Rydberg blockade on an 11-site patch of the Lieb lattice, at detuning Δ = 1.5

11 atoms sit on a square grid of spacing 1 (dots are empty):
  1  2  .  .
  .  3  .  4
  5  6  7  8
  .  9  .  .
 10 11  .  .
A radius of 1.6 blockades 17 pairs: 1–2, 1–3, 2–3, 3–5, 3–6, 3–7, 4–7, 4–8, 5–6, 5–9, 6–7, 6–9, 7–8, 7–9, 9–10, 9–11, 10–11. No such pair may be doubly excited. In units of half the Rabi frequency, H = −Σ σˣᵢ − Δk on the allowed configurations, where k counts excited atoms and Δ = 1.5. Bound the lowest energy E₀.

Bounds, including those on Hψ/ψ, ⟨k⟩ and the cliques' levels, are rounded outwards (lower ones down, upper ones up). Widths come from the printed bounds.

Keeping the blockade only inside the cliques {1,2,3}, {4,7,8}, {5,6}, {9,10,11} enlarges the space, which can only lower the energy. Each clique is then a superatom whose drive grows as √size, with lowest level −(1.5 + √(2.25 + 4×3))/2 > −2.638 and −(1.5 + √(2.25 + 4×2))/2 > −2.351, so E₀ ≥ −3×2.638 − 2.351 = −10.265.

Off-diagonal elements are ≤ 0, so E₀ ≥ min Hψ/ψ for any ψ > 0 (Barta). The N(k) configurations with k excitations leave at most F(k) atoms free to be excited. Take ψ = 0.95ᵏ. Then Hψ/ψ (last column) is lowest for an excited set that leaves the most free:
k | N | such a set | its free atoms | F | −k/0.95 − 1.5k − 0.95F ≥
0 | 1 | {} | {1…11} | 11 | −10.45
1 | 11 | {1} | {4…11} | 8 | −10.16
2 | 38 | {1,4} | {5,6,9,10,11} | 5 | −9.86
3 | 50 | {1,5,10} | {4,7,8} | 3 | −10.51
4 | 20 | {1,4,5,10} | {} | 0 | −10.22
So this ψ gives E₀ ≥ −10.51. From above, ψ = 1.1ᵏ weights the rows by N×1.21ᵏ ≈ 1, 13.3, 55.6, 88.6, 42.9. The unrounded weights give ⟨k⟩ ≥ 2.789, so E₀ ≤ −(1.5 + 2/1.1)⟨k⟩ ≤ −9.25.

Now let ψ be any function of k. Barta gives E₀ ≥ −10.25 if every ratio r(k) = ψ(k+1)/ψ(k) has F(k)r(k) ≤ 10.25 − 1.5k − k/r(k−1). Rounding each down:
  r(0) = 10.25/11 → 0.931
  r(1) = (10.25 − 1.5 − 1/0.931)/8 → 0.959
  r(2) = (10.25 − 3 − 2/0.959)/5 → 1.032
  r(3) = (10.25 − 4.5 − 3/1.032)/3 → 0.947
and finally 10.25 − 6 − 4/0.947 ≈ 0.026 ≥ 0. This is a tridiagonal eigenproblem with squared off-diagonals (k+1)F(k) = 11, 16, 15, 12. Rayleigh's upper bound replaces F(k) by its mean (k+1)N(k+1)/N(k), giving 11, 2²×38/11 ≈ 13.8, 3²×50/38 ≈ 11.8, 4²×20/50 ≈ 6.40.

Or each excited atom brings its own factor:
atoms | neighbours | factor | true occupation ≈
1, 2, 10, 11 | 1: {2,3} | 1.07 | 0.36
4, 8 | 4: {7,8} | 0.88 | 0.29
5 | 5: {3,6,9} | 1.07 | 0.47
6 | 6: {3,5,7,9} | 1.07 | 0.23
3, 9 | 3: {1,2,5,6,7} | 0.46 | 0.01
7 | 7: {3,4,6,8,9} | 0.88 | 0.11
Of the 120 configurations, none is worse than the first of these three:
  {3,4,9} excited, none free: −4.5 − 2/0.46 − 1/0.88 ≥ −9.985
  none excited, all free: −6×1.07 − 2×0.46 − 3×0.88 ≥ −9.980
  {4} excited, {1,2,3,5,6,9,10,11} free: −1.5 − 1/0.88 − 6×1.07 − 2×0.46 ≥ −9.977
So E₀ ≥ −9.985, against −10.51 with one factor.

Barta's and Rayleigh's bounds, each optimized separately, with parameters counted after symmetry and widths relative to the 3.5978 that driving provably gains below −6:
  ψ(k), from the two tridiagonal eigenvalues (4 parameters): [−10.2406, −9.2804], 27%
  a factor per excited atom (6 parameters): [−9.9543, −9.5850], 10%
  × a function of k (9 parameters): [−9.8346, −9.5860], 6.9%
  × a factor per free atom (13 parameters): [−9.6423, −9.5971], 1.3%
  × pair factors at distance 2 in the blockade graph (18 parameters): [−9.6338, −9.5972], 1.0%
  eigenvector (all 120 configurations): [−9.5979, −9.5978]

Eigenvectors also give E₀ ≥ −8.901 at Δ = 1.25 and −10.3289 at 1.75. By concavity in Δ, the ground state's ⟨k⟩ lies between 4(9.5978 − 8.901) = 2.7872 and 4(10.3289 − 9.5978) = 2.9244.